Blume–Emery–Griffiths model on the 1/5-depleted square lattice, with J₁, J₁′, J₂′, K₁, h and D

The infinite 1/5-depleted square lattice consists of the integer points (x, y) with x + 2y not divisible by 5, with metric R² = x² + y². Each site has a spin S = 0 or ±1, and H = Σ J SᵢSⱼ + Σ K Sᵢ²Sⱼ² + Σ D Sᵢ² − Σ h Sᵢ, counting each pair once, with couplings labelled by symmetry class.

class | R² | example | pairs per site
1 | 1 | (1,0) to (2,0) | 1
1′ | 1 | (0,1) to (1,1) | 1/2
2′ | 2 | (1,0) to (2,1), ends share 2 class-1 neighbours | 1/2

Bound the ground-state energy per site, E₀, for (J₁, J₁′, J₂′, K₁, h, D) = (4, 3, 2, 3, 5, 5), (−12, 3, −2, 9, 6, 9), (−4, 3, 1, −2, 1, 3) and (5, 1, 1, −4, 1, 2).

With spatial averages M = ⟨S⟩, Q = ⟨S²⟩, C = ⟨SᵢSⱼ⟩ and X = ⟨Sᵢ²Sⱼ²⟩, the energy per site is E = J₁C₁ + (1/2)J₁′C₁′ + (1/2)J₂′C₂′ + K₁X₁ − hM + DQ. An inequality that holds in every state of a small cluster can be averaged over all the cluster's symmetry images. That makes it a linear constraint on these moments in any configuration, periodic or not. Below, a, b, c, … are the values on a cluster's sites, in order, and brackets give the classes of their pairs. Each step adds a constraint that the last optimum violates, and minimizes E again. The steps were picked from a wider search, with the final certificate known.

For (4, 3, 2, 3, 5, 5), E = −5M + 5Q + 4C₁ + (3/2)C₁′ + C₂′ + 3X₁. Term by term, E ≥ −23/2 at the moments (M, Q, C₁, C₁′, C₂′, X₁) = (1, 0, −1, −1, −1, 0).
On the site a (1,0), the integer N = a has ⟨N⟩ = M and ⟨N²⟩ = Q, so N(N−1) ≥ 0 gives L₁ = −M + Q ≥ 0. It was −1 at the last optimum; now linear programming gives E ≥ −13/2 at (1, 1, −1, −1, −1, 0).
On (1,0), (2,0) [in class 1], (a+b)(a+b−1) ≥ 0 gives L₂ = −M + Q + C₁ ≥ 0. It was −1; now E ≥ −5/2 at (1, 1, 0, −1, −1, 0).
On (1,0), (2,1) [in class 2′], (a+b)(a+b−1) ≥ 0 gives L₃ = −M + Q + C₂′ ≥ 0. It was −1; now E ≥ −3/2 at (1, 1, 0, −1, 0, 0).
On (0,1), (1,1) [in class 1′], (a+b)(a+b−1) ≥ 0 gives L₄ = −M + Q + C₁′ ≥ 0. It was −1, but (0, 1, −1, −1, −1, 0) still reaches −3/2.
On the sites of L₂, ab + a²b² ≥ 0 in all 3² states, so L₅ = C₁ + X₁ ≥ 0. It was −1; now E ≥ 0 at (1, 1, 0, 0, 0, 0).
The certificate is E = (5/2)L₂ + L₃ + (3/2)L₄ + (3/2)L₅ + (3/2)X₁, in which no term is negative. From above, a search of periodic cells suggests S = 0 everywhere. Per cell SᵢSⱼ sums to 0 over 4, 0 over 2 and 0 over 2 pairs, and the moments are (0, 0, 0, 0, 0, 0), so E₀ = 0.
Relative to the ordering energy (a uniformly random configuration’s energy minus this one’s), 14/3, the gap went 246%, 139%, 54%, 32%, 32%, 0, and dropping one constraint reopens it to 21% (L₂), 21% (L₃), 32% (L₄) or 32% (L₅). In this structure (0,1) and its periodic copies can each change at no cost, and no two share a term, so the residual entropy is at least (1/4) ln 2 per site.

For (−12, 3, −2, 9, 6, 9), E = −6M + 9Q − 12C₁ + (3/2)C₁′ − C₂′ + 9X₁. With L₁ to L₅, E ≥ −13 at (0, 0, 1, 0, 1, 0).
On the sites of L₂, (a−b)(a−b−1) ≥ 0 gives L₆ = Q − C₁ ≥ 0. It was −1; now E ≥ −10 at (1, 1, 1, 0, 1, 0).
On the sites of L₄, (a+b−1)(a+b−2) ≥ 0 gives L₇ = 1 − 3M + Q + C₁′ ≥ 0. It was −1; now E ≥ −17/2 at (1, 1, 1, 1, 1, 0).
On the sites of L₂, −ab + a²b² ≥ 0 in all 3² states, so L₈ = −C₁ + X₁ ≥ 0. It was −1; now E ≥ −1 at (1/2, 1/2, 1/2, 0, 1, 1/2).
On the sites of L₃, (a−b)(a−b−1) ≥ 0 gives L₉ = Q − C₂′ ≥ 0. It was −1/2; now E ≥ −1/2 at (1/2, 1/2, 1/2, 0, 1/2, 1/2).
The certificate is E + 1/2 = (7/2)L₁ + L₄ + 3L₆ + (1/2)L₇ + 9L₈ + L₉. Take S = +1 where 3x + y ≡ 1, 2, 8, 9 mod 10; otherwise S = 0 (8-site cell). Per cell SᵢSⱼ sums to 4 over 8, 0 over 4 and 2 over 4 pairs, which matches the optimum, so E₀ = −1/2.
Relative to the ordering energy, 10 + 1/2 = 21/2, the gap went 119%, 90%, 76%, 4.8%, 0, and dropping one constraint reopens it to 8.3% (L₁), 9.5% (L₄), 24% (L₆), 4.8% (L₇), 76% (L₈) or 4.8% (L₉). For general couplings the multipliers are (2J₁ − J₁′ + J₂′ + 2K₁ + 2D)/2 on L₁, (2J₁ + 2J₁′ + J₂′ + 2K₁ − 2h + 2D)/4 on L₄, −J₁ − K₁ on L₆, (2h − 2J₁ − J₂′ − 2K₁ − 2D)/4 on L₇, K₁ on L₈ and −J₂′/2 on L₉. Varying h alone, the proof holds for 5 ≤ h ≤ 8. Below 5 the structure is beaten by S = 0 everywhere, with moments (0, 0, 0, 0, 0, 0). Above 8 it is beaten by S = +1 everywhere, with moments (1, 1, 1, 1, 1, 1).

For (−4, 3, 1, −2, 1, 3), E = −M + 3Q − 4C₁ + (3/2)C₁′ + (1/2)C₂′ − 2X₁. With L₁ to L₉, E ≥ −5 at (0, 1, 1, −1, −1, 1).
On the right triangle a (1,0), b (2,0), c (1,1) [ab, ac in class 1; bc in 2′], (2a−b−c)(2a−b−c−1) ≥ 0 gives L₁₀ = 3Q − 4C₁ + C₂′ ≥ 0. It was −2; now E ≥ −4 at (0, 1, 1, −1, 1, 1).
The certificate is E + 4 = L₄ + (2/3)L₁₀ + (4/3)(1 − C₁) + (1/2)(1 + C₁′) + (1/6)(1 − C₂′) + 2(1 − X₁). Take S = −1 where 3x + y ≡ 1, 2, 8, 9 mod 10; otherwise S = +1 (8-site cell). Per cell SᵢSⱼ sums to 8 over 8, −4 over 4 and 4 over 4 pairs, which matches the optimum, so E₀ = −4.
Relative to the ordering energy, 10/9 + 4 = 46/9, the gap went 20%, 0, and dropping one constraint reopens it to 6.5% (L₄) or 20% (L₁₀). For general couplings the multipliers are h on L₄, (D − h)/3 on L₁₀, (4h − 3J₁ − 4D)/3 on (1 − C₁), (J₁′ − 2h)/2 on (1 + C₁′), (2D − 3J₂′ − 2h)/6 on (1 − C₂′) and −K₁ on (1 − X₁). Varying h alone, the proof holds for 0 ≤ h ≤ 3/2.

For (5, 1, 1, −4, 1, 2), E = −M + 2Q + 5C₁ + (1/2)C₁′ + (1/2)C₂′ − 4X₁. With L₁ to L₁₀, E ≥ −9 at (−1, 0, −1, −1, −1, 1).
On the sites of L₂, (a+b)(a+b+1) ≥ 0 gives L₁₁ = M + Q + C₁ ≥ 0. It was −2; now E ≥ −8 at (0, 1, −1, −1, −1, 1).
On the sites of L₁₀, (2a+b+c)(2a+b+c+1) ≥ 0 gives L₁₂ = 2M + 3Q + 4C₁ + C₂′ ≥ 0. It was −2; now E ≥ −7 at (0, 1, −1, −1, 1, 1).
The certificate is E + 7 = 2L₂ + (1/2)L₁₂ + (3/2)(1 − Q) + (1 + C₁) + (1/2)(1 + C₁′) + 4(1 − X₁). Take S = −1 where x + y ≡ 0 mod 2; otherwise S = +1 (8-site cell). Per cell SᵢSⱼ sums to −8 over 8, −4 over 4 and 4 over 4 pairs, which matches the optimum, so E₀ = −7.
Relative to the ordering energy, −4/9 + 7 = 59/9, the gap went 31%, 15%, 0, and dropping one constraint reopens it to 14% (L₂) or 15% (L₁₂). As C₂′ = 1 + 2L₂ + L₁₂ + 5(1 − Q) − 6(1 + C₁), and C₂′ ≤ 1 always, any configuration within ε of E₀ has 1 − 6ε ≤ C₂′ ≤ 1.

The searches whose results were kept took 0.2 s.